Extinction rate of a population with one-way infection and hopping

Each site of an infinite chain is empty (0) or holds a particle (1). Strings of adjacent sites change as follows:
1 → 0 at rate 1
10 → 11 at rate 0.5
10 → 01 and 01 → 10 at rate 0.5 each
Bound the gap α above the empty state: the supremum of the rates at which the mean particle number decays exponentially from every finite start.

Bounds are rounded outwards (lower ones down, upper ones up). Percentages come from the printed bounds.

Let [w] count the occurrences of a pattern w, with * for any site, and let a prime denote the expected rate of change. Empty sites can be eliminated, as in [10] = [1] − [11]. Then
[1]′ = −0.5[1] − 0.5[11]
[11]′ = 0.5[1] − 3.5[11] + 1.5[1*1] − 0.5[111]
[1*1]′ = 1.5[11] − 4[1*1] − 0.5[111] + 1.5[1**1] − 0.5[11*1]
[111]′ = 0.5[11] + 0.5[1*1] − 5[111] + [1*11] + 0.5[11*1] − 0.5[1111]

Lower bounds. These equations need not close. It is enough to find a combination F, at least a multiple of the particle number, with F′ ≤ −γF in every finite configuration; then α ≥ γ.
- F = [1] has F′ = −0.5[1] − 0.5[11]. On the configurations 1, 11, 101, 111, 1001, 1011, 1101, 1111, −F′/F is 0.50, 0.75, 0.50, 0.83, 0.50, 0.67, 0.67, 0.88. In general −F′ − 0.5F = 0.5[11] ≥ 0, so α ≥ 0.5.
- F = 6[1] − [11] = 5[1] + [01] has F′ = −3.5[1] + 0.5[11] − 1.5[1*1] + 0.5[111]. On the configurations 1, 11, 101, 111, 1001, 1011, 1101, 1111, −F′/F is 0.58, 0.59, 0.71, 0.66, 0.58, 0.68, 0.68, 0.69. In general −F′ − 0.58F = 0.02[1] + 0.08[11] + 1.5[101] + [111] ≥ 0, so α ≥ 0.58.
- F = 15[1] − 3[11] − [1*1] + [111] = 12[1] + 2[01] + [001] has F′ = −9[1] + 2[11] − 3[111] − 1.5[1**1] + [1*11] + [11*1] − 0.5[1111]. On the configurations 1, 11, 101, 111, 1001, 1011, 1101, 1111, −F′/F is 0.60, 0.59, 0.62, 0.67, 0.65, 0.62, 0.62, 0.71. In general −F′ − 0.59F = 0.035[1] + 0.705[101] + 2.885[111] + 0.115[0010] + 1.5[1001] + 0.385[1011] + 0.5[1101] ≥ 0, so α ≥ 0.59.

Upper bounds. Ending the process once its particles span more than 3 sites only speeds the decay. The shapes 1, 11, 101, 111 then have the generator G = [[−1.5,0.5,0,0], [2,−3.5,1,0.5], [2,1,−5,0.5], [0,2,1,−4.5]]. The vector f = (8, 10, 7, 7) has −Gf = (7, 8.5, 5.5, 4.5) ≤ 0.875f, so α ≤ 0.875. Widths 2, 4, 6, 9, 12 with f optimized give 1.09, 0.746, 0.653, 0.6200, 0.6145 (the last in 4 s).

An F with F′ ≥ −γF likewise gives α ≤ γ. Linear programs over the patterns up to each length, verified in integers, give:
length | α ≥ | α ≤ | seconds
1 | 0.500 | 1.00 | 0.2
2 | 0.585 | 0.814 | 0.2
3 | 0.6065 | 0.705 | 0.2
4 | 0.6115 | 0.659 | 0.2
5 | 0.6128 | 0.637 | 0.3
6 | 0.6132 | 0.626 | 0.5
8 | 0.6133 | 0.6167 | 5

So 0.6133 ≤ α ≤ 0.6145, a width of 0.20% of the upper bound. Counts of single sites reach 81% of the upper bound.